13 neutrons in the 0j15/2 shell with a Gaussian force: bounds on the ground state

13 neutrons occupy one j = 15/2 orbit, a finite basis of 16 states. In MeV,
H = −2 n₀ − 1.04 n₂ − 0.44 n₄ − 0.2 n₆ − 0.05 n₈ + 0.07 n₁₀ + 0.21 n₁₂ + 0.34 n₁₄,
where n_J counts the pairs of angular momentum J = 0, 2, …, 14. The pair energies come, scaled and rounded, from an attraction ∝ exp(−r²/μ²) in even partial waves, and a repulsion half as strong in odd ones, with μ = 1 in units of the oscillator length. Bound E, the lowest of the 28 levels with any total spin I.

Bounds are rounded outwards (lower ones down, upper ones up), and the certificate's collected terms down. Gaps and percentages come from the printed numbers.

⟨H⟩ depends only on the mean n_J ≥ 0, so minimizing it under any conditions that every state obeys bounds E from below. There are 13·12/2 = 78 pairs, so E ≥ 78·(−2) = −156. That minimum has n₀ = 78.

The square of the rank-k multipole operator (k = 1, …, 15) can't be negative. Recoupled into pairs, it is G_k = 13 + 2 Σ R_k(J) n_J ≥ 0, with R_k(J) = −16{15/2 15/2 J; 15/2 15/2 k} (a 6j symbol). The three holes form pairs too. In a channel of w = 2J + 1 states, reordering the operators counts h_J = n_J + w(1 − 2·13/16) ≥ 0 of them, so n₀ ≥ 5/8, n₂ ≥ 25/8, n₄ ≥ 45/8, n₆ ≥ 65/8, n₈ ≥ 85/8, n₁₀ ≥ 105/8, n₁₂ ≥ 125/8 and n₁₄ ≥ 145/8. With v particles unpaired (the seniority), the quasi-spin Casimir gives n₀ = (13 − v)(5 − v)/32. The levels divide into 1 with v = 1 and 27 with v = 3, so n₀ ≤ 3/2.

Of these 24 inequalities the minimum violates 16. Each step imposes the violated one that raises the bound most. Only the closest runners-up are named, and bounds come from the unrounded minima.
1. G₁₅ ≈ 13 − 2 n₀ − 1.3725 n₂ − 0.5635 n₄ − 0.1342 n₆ − 0.0175 n₈ − 0.0011 n₁₀ − 3×10⁻⁵ n₁₂ − 2×10⁻⁷ n₁₄ is −143 there. Imposing G₁₅ ≥ 0 gives E ≥ −18.05, at n₀ ≈ 1.36 and n₆ ≈ 76.64. In its place, G₁ (which was −143) would give −54.42, G₃ (which was −143) would give −60.14 and G₅ (which was −143) would give −73.24.
2. G₁ = 13 − (510 n₀ + 486 n₂ + 430 n₄ + 342 n₆ + 222 n₈ + 70 n₁₀ − 114 n₁₂ − 330 n₁₄)/255 is −92.5 there. Imposing G₁ ≥ 0 gives E ≥ −4.70, at n₀ ≈ 6.12, n₈ ≈ 43.32 and n₁₄ ≈ 28.56. In its place, n₁₄ ≥ 145/8 would give −10.61, G₁₃ (which was −48) would give −10.86 and n₁₂ ≥ 125/8 would give −13.67.
3. Imposing n₀ ≤ 3/2 gives E ≥ −2.07, at n₀ = 3/2, n₂ ≈ 6.77, n₈ ≈ 40.34 and n₁₄ ≈ 29.39. In its place, n₄ ≥ 45/8 would give −3.39.
4. Imposing n₄ ≥ 45/8 gives E ≥ −1.63, at n₀ = 3/2, n₂ ≈ 4.52, n₄ = 45/8, n₈ ≈ 35.93 and n₁₄ ≈ 30.43. In its place, n₁₂ ≥ 125/8 would give −1.78.
5. Imposing n₁₂ ≥ 125/8 gives E ≥ −1.34, at n₀ = 3/2, n₂ ≈ 4.60, n₄ = 45/8, n₈ ≈ 29.70, n₁₂ = 125/8 and n₁₄ ≈ 20.95. In its place, G₄ (which was −20) would give −1.53.
6. Imposing n₁₀ ≥ 105/8 gives E ≥ −1.27, at n₀ = 3/2, n₂ ≈ 4.71, n₄ = 45/8, n₈ ≈ 20.02, n₁₀ = 105/8, n₁₂ = 125/8 and n₁₄ ≈ 17.39. In its place, G₈ (which was −22) would give −1.31.
7. G₅ = 13 − (25194 n₀ + 9386 n₂ − 8758 n₄ − 7462 n₆ + 6738 n₈ + 4914 n₁₀ − 9438 n₁₂ + 11154 n₁₄)/12597 is −9.12 there. Imposing G₅ ≥ 0 gives E ≥ −1.25, at n₀ = 3/2, n₂ ≈ 4.004, n₄ = 45/8, n₆ ≈ 8.426, n₈ ≈ 10.807, n₁₀ = 105/8, n₁₂ = 125/8 and n₁₄ ≈ 18.888. In its place, n₆ ≥ 65/8 would give −1.25.
8. G₃ = 13 − (881790 n₀ + 642694 n₂ + 194470 n₄ − 236642 n₆ − 400722 n₈ − 164970 n₁₀ + 294294 n₁₂ + 248430 n₁₄)/440895 is −0.134 there. Imposing G₃ ≥ 0 gives E ≥ −1.21, at n₀ = 3/2, n₂ ≈ 3.96, n₄ = 45/8, n₆ ≈ 8.41, n₈ ≈ 10.88, n₁₀ = 105/8, n₁₂ = 125/8 and n₁₄ ≈ 18.87.
Now all 24 hold, and G₁₅ is no longer tight. For a certificate, subtract the conditions with rounded multipliers, collect terms, and give all 78 pairs the lowest coefficient:
H ≥ H − 0.36611 G₁ − 0.66244 (3/2 − n₀) − 0.11942 h₄ − 0.039277 h₁₂ − 0.020195 h₁₀ − 0.10201 G₅ − 0.2491 G₃
≥ −8.7671 + 0.0968 n₀ + 0.0968 n₂ + 0.0968 n₄ + 0.0968 n₆ + 0.0968 n₈ + 0.0968 n₁₀ + 0.0968 n₁₂ + 0.0968 n₁₄
≥ −8.7671 + 78·0.0968 ≥ −1.22. The unrounded certificate, which isn't printed, proves the stronger −1.21.
Leaving out one group at a time, the linear program falls to −2.73 without the odd-rank G_k, to −1.54 without seniority and to −1.39 without the hole pairs, and can spare the even-rank G_k.

Trial states in this sector bound E from above. The best vector in 28 determinants (20 ms), with n_J ≈ 1.50, 3.22, 5.77, 8.35, 10.93, 13.52, 16.09, 18.62, gives E ≤ −0.44. (The state of seniority 1 does as well, to two decimals.) The best vector's excess of 0.78 MeV over −1.22 comes from the certificate's terms (multiplier times value in the unrounded state), led by 0.36611·1.00 for G₁ (47%), 0.2491·1.00 for G₃ (32%), 0.10201·1.00 for G₅ (13%), 0.039277·0.461 for h₁₂ (2%) and 0.11942·0.146 for h₄ (2%). The other 4% is rounding and smaller terms.

For O of the form a†a†a† (T1) or a†a†a (T2), the three-body terms of O†O + OO† ≥ 0 cancel, which leaves 40 matrix conditions on the n_J, of size ≤ 8. Step 8 violates 15, above all T2 at rank 9/2. With all 40, a minimum (uncertified) has n_J ≈ 1.50, 3.82, 5.63, 8.45, 10.84, 13.30, 15.84, 18.62.
conditions | E ≥ | gap | time
sum rules | −156.00 | 9044% | <1 ms
linear program | −1.21 | 45% | 3 ms
+ T1 | −1.21 | 45% | 40 ms
+ T2 | −1.09 | 38% | 90 ms
Gaps to the upper bound are shares of the 1.72 MeV of binding below 1.28, the mean energy of all states. So −1.09 ≤ E ≤ −0.44 MeV, with the lower bound from the T2 row, whose own certificate isn't printed.

For neighbouring particle numbers, the two lower bounds and the upper one are:
neutrons | levels | linear program | + T1, T2 | E ≤
11 | 190 | −2.81 | −2.62 | −1.97
12 | 86 | −2.40 | −2.38 | −2.37
13 | 28 | −1.21 | −1.09 | −0.44
14 | 8 | −0.53 | −0.53 | −0.52
The second difference E(12) + E(14) − 2E(13) is therefore between −2.03 and −0.71 MeV. So E(13) lies above the mean of its neighbours.